The saturation field of the spin-½ Heisenberg comb with two-spin teeth

Each cell n ∈ ℤ has spins aₙ, bₙ and cₙ of length ½ (ħ = 1), and

H = H₀ − h Sᶻ_total, with H₀ = Σₙ [aₙ·aₙ₊₁ + 0.5 aₙ·bₙ + bₙ·cₙ].

Bracket h_sat, the least h at which the polarized state is a ground state.

Upper bounds are rounded up.

The polarized state has ⟨H₀⟩ = 2 × 1/4 + 0.5 × 1/4 = 0.625 per cell. A magnon (one spin lowered by a step) of momentum k costs an eigenvalue of h + T, where the Hermitian matrix T has

T_aa = −1.25 + cos k, T_bb = −0.75, T_cc = −0.5, T_ab = 0.25, T_ac = 0, T_bc = 0.5.

With u = cos k, det(h + T) = h³ + uh² − 2.5h² − 1.25uh + 1.625h + 0.125u − 0.125. This is h(h² − 1.5h + 0.375) at k = 0 and h³ − 3.5h² + 2.875h − 0.25 at k = π. Over all k, the largest root in h occurs at k = π. Below it a magnon lowers the energy, so h_sat ≥ h₁ ≈ 2.294479.

For each spin let ν = ½ − Sᶻ and β = S⁺. Then, summing the quadratic form over sites, H = const + β†(h + T)β + V, with

V = Σₙ [ν(aₙ)ν(aₙ₊₁) + 0.5 ν(aₙ)ν(bₙ) + ν(bₙ)ν(cₙ)].

Every part is nonnegative at h₁, so h_sat = h₁ exactly.

For comparison, H is the sum of the translates of

K = a₁·a₂ + (1/2) a₁·b₁ + b₁·c₁ − h[(1/2) (aᶻ₁ + aᶻ₂) + bᶻ₁ + cᶻ₁],

whose polarized state lies below all its states with 1, 2, 3 and 4 magnons beyond h ≈ 2.3352, 1.436, 0.609 and 0.000, so h_sat ≤ 2.336. Adding to K the best terms that cancel between translates gives 2.29448.

With coupling g on aₙ·aₙ₊₁ + bₙ·cₙ, the cluster a₁…c₂ confirms each h₁ as h_sat to 0.00001:

g | h₁ | reached at
−1 | (−1 + √7)/4 ≈ 0.4114 | k = 0
0.25 | 0.8793 | k = π
0.5 | 1.3309 | k = π
1.5 | 3.2804 | k = π
2 | 4.2730 | k = π
3 | 6.2655 | k = π